Delsarte–Yudin and Cohn–Woo three-point bounds for 16 particles on the sphere S³ with the Riesz repulsion 1/r⁶

N = 16 classical particles lie on the unit sphere in ℝ⁴, and r is the chord between two. The energy E sums 1/r⁶ over all 120 pairs, and E₀ is its minimum.

Bounds are rounded outwards (lower ones down, upper ones up). The percentages that pairs and triples leave or close come from the printed bounds.

With t = x·y = 1 − r²/2, a pair has f(t) = 1/(2 − 2t)³. The zonal polynomials of S³ are P₁ = t, P₂ = (4t² − 1)/3, P₃ = 2t³ − t, P₄ = (16t⁴ − 12t² + 1)/5, P₅ = (16t⁵ − 16t³ + 3t)/3, … By the addition theorem, each structure factor S_k = 1 + (1/8) Σ_pairs P_k(t) is a sum of squares. For h = Σ c_k P_k,
E = 128 c₀ − 8 h(1) + Σ_pairs (f − h) + 8 Σ_(k≥1) c_k S_k,
so E₀ ≥ 128 c₀ − 8 h(1) if h ≤ f and c₁, c₂, … ≥ 0.

Where should h touch f? The uniform moments are ⟨t^j⟩ = 0, 1/4, 0, 1/8, 0, … If S₁ to S_m vanished, a particle's 15 partners would have Σ t^j = 16⟨t^j⟩ − 1 = −1, 3, −1, 1, −1, … up to j = m. Rule m, the Gauss or Radau quadrature for these sums, puts w partners at each root t of a polynomial. As f's derivatives are nonnegative, its Hermite interpolant there is an h ≤ f. Each has c_k ≥ 0, and proves E₀ ≥ 8 Σ w f. The last column is the rule's own 1 + Σ w P_(m+1)(t), which no real configuration can make negative. All entries are calculated from the unrounded t and w.
m | polynomial | t (w) | f(t) | lower bound | S_(m+1)
1 | 15t + 1 | −1/15 (15) | 0.1030 | 12.3 | −3.9
2 | (t + 1)(7t − 1) | −1 (2.75), 1/7 (12.25) | 0.01563, 0.1985 | 19.7 | −3.4
3 | 11t² + 3t − 2 | −0.584 (6.33), 0.311 (8.67) | 0.03145, 0.3827 | 28.12 | −0.58
4 | (t + 1)(6t² + t − 1) | −1 (0.5), −1/2 (6.4), 1/3 (8.1) | 0.01563, 0.03704, 0.4219 | 29.29 | 1.8
At m = 5, 2t³ + 6t² + t − 1 has a root outside (−1, 1). Rule 4 has S₆ = 3.3, S₇ = −0.74, S₈ = 0.55, S₉ = 0.92, S₁₀ = 1.6. Imposing S_k ≥ 0 up to k = 18 gives 29.43.

For an explicit h of degree 4, round the nodes to −1, −0.5, −0.5, 0.3, 0.3 (doubled where h is tangent). Calculated unrounded and shown to 4 decimals, f's divided differences are
order 0: 0.0156, 0.037, 0.037, 0.3644, 0.3644
order 1: 0.0428, 0.0741, 0.4092, 1.5618
order 2: 0.0625, 0.419, 1.4408
order 3: 0.2742, 1.2772
order 4: 0.7716
h = 0.0156 + 0.0428(t + 1) + 0.0625(t + 1)(t + 0.5) + 0.2742(t + 1)(t + 0.5)² + 0.7716(t + 1)(t + 0.5)²(t − 0.3)
= 0.1004 + 0.3829t + 1.1124t² + 1.5859t³ + 0.7716t⁴
= 0.4749 + 1.1758 P₁ + 1.2683 P₂ + 0.7929 P₃ + 0.2411 P₄.
Here f − h = (t + 1)(t + 0.5)²(t − 0.3)² f⁽⁵⁾(ξ)/120 ≥ 0, h(1) = 3.953 and E₀ ≥ 29.1.

Could real particles follow rule 4? Call its shells A, B, C. The polynomials ℓ_a = Σ ℓ_ak P_k that are 1 on shell a and 0 on the others are 0.125 + 0.25 P₁ + 1.125 P₂, 0.2 − 1.6 P₁ − 1.8 P₂, 0.675 + 1.35 P₁ + 0.675 P₂. Sums of their products would be uniform averages, so a pair in shell c, at t, would carry 16 Σ ℓ_ak ℓ_bk P_k(t)/n_k − ℓ_a(1)δ_bc − ℓ_b(1)δ_ac triangles with the other sides a and b, where n_k = 1, 4, 9 counts harmonics. The table uses the unrounded t and ℓ, and takes each triangle on one of its sides.
ab on c | Gram determinant | count
AA on A | −4 | −0.75
AB on A | −2.25 | 1.6
AC on A | −0.444 | −1.35
BB on A | −1 | −3.84
BC on A | −0.028 | 8.64
CC on A | −0.444 | 0.81
BB on B | 0 | 1.92
BC on B | 0.556 | 3.78
CC on B | 0.417 | 3.645
CC on C | 0.741 | 4.17
The count is negative for AA on A, AC on A and BB on A. The count is positive, although a negative determinant forbids the triangle, for AB on A, BC on A and CC on A.

For three distinct particles x, y, z let u = x·y, v = x·z, p = y·z − uv and q = (1 − u²)(1 − v²). The zonal polynomials of the azimuths about x become Q₀ = 1, Q₁ = p, Q₂ = (3p² − q)/2, Q₃ = (5p³ − 3pq)/2, Q₄ = (35p⁴ − 30p²q + 3q²)/8, Q₅ = (63p⁵ − 70p³q + 15pq²)/8, … Averaged over triples, M_k[i, j] = 14⟨u^i v^j Q_k⟩ + ⟨u^(i+j) (1 − u²)^k⟩ is positive semidefinite, by the same addition theorem, and the Gram determinant requires q ≥ p². A semidefinite program adds this up to total degree D, and interval arithmetic verifies its bound.
D | moments | nearest shells t (w) with w > 0.06, uncertified | lower bound | seconds
8 | 40 | −1 (0.2), −0.75 (1.5), −0.44 (5.3), 0.14 (0.3), 0.34 (7.6) | 29.66 | 0.1
10 | 66 | …, −0.81 (0.6), −0.57 (4.2), −0.25 (2.4), 0.34 (6.7), 0.41 (0.9) | 30.016 | 0.6
12 | 101 | …, −0.54 (3), −0.3 (2.2), 0.004 (0.6), 0.34 (6.3), 0.4 (1.1) | 30.070 | 0.6
14 | 146 | …, −0.62 (2.9), −0.38 (3.1), −0.12 (0.5), 0.19 (1.3), 0.36 (6.5) | 30.164 | 7.9
16 | 203 | …, −0.49 (3), −0.29 (1.6), 0.03 (0.6), 0.29 (3), 0.38 (4.5) | 30.229 | 16

The best of 1000 numerical descents has, numerically, 4 kinds of site (8 + 6 + 1 + 1). Its pairs lie at t = −1 (×1), −0.786 (×4), −0.633 (×24), −0.629 (×3), −0.431 (×6), −0.327 (×8), −0.191 (×12), 0.186 (×12), 0.327 (×8), 0.352 (×24), 0.405 (×12), 0.431 (×6), where f = 0.01563, 0.02194, 0.02869, 0.02892, 0.04268, 0.05349, 0.07404, 0.2314, 0.4101, 0.4584, 0.5923, 0.6777 (at the unrounded t). Its verified energy gives 30.229 ≤ E₀ ≤ 30.684. Pairs alone leave 4.1% of the upper bound. Triples close 18.3% of that at D = 8, 46.7% at D = 10, 51.0% at D = 12, 58.5% at D = 14 and 63.7% at D = 16, leaving 1.5%.

At D = 10 the gain over pairs (uncertified) falls to 82% without M₀, 16% without M₁, 52% without M₂ and 29% without M₃. It stays above 95% without any one of q ≥ p², M₄ and M₅. At D = 16, S₁ to S₈ are 0.00047, 0.0010, 0.00053, 0.069, 2.0, 2.3, 0.29, 0.46 in the relaxed optimum and 6.2×10⁻⁵, 0.00011, 0.012, 0.068, 2.2, 1.9, 0.50, 0.68 in the trial. On the trial, the certificate's slack comes from penalized triangles (37%), M₀ (29%), M₃ (12%), M₁ (9%), M₂ (7%) and smaller terms (6%). No pair's slack can exceed the gap, so interval bounds on it show that a ground state has every r ≥ 0.69.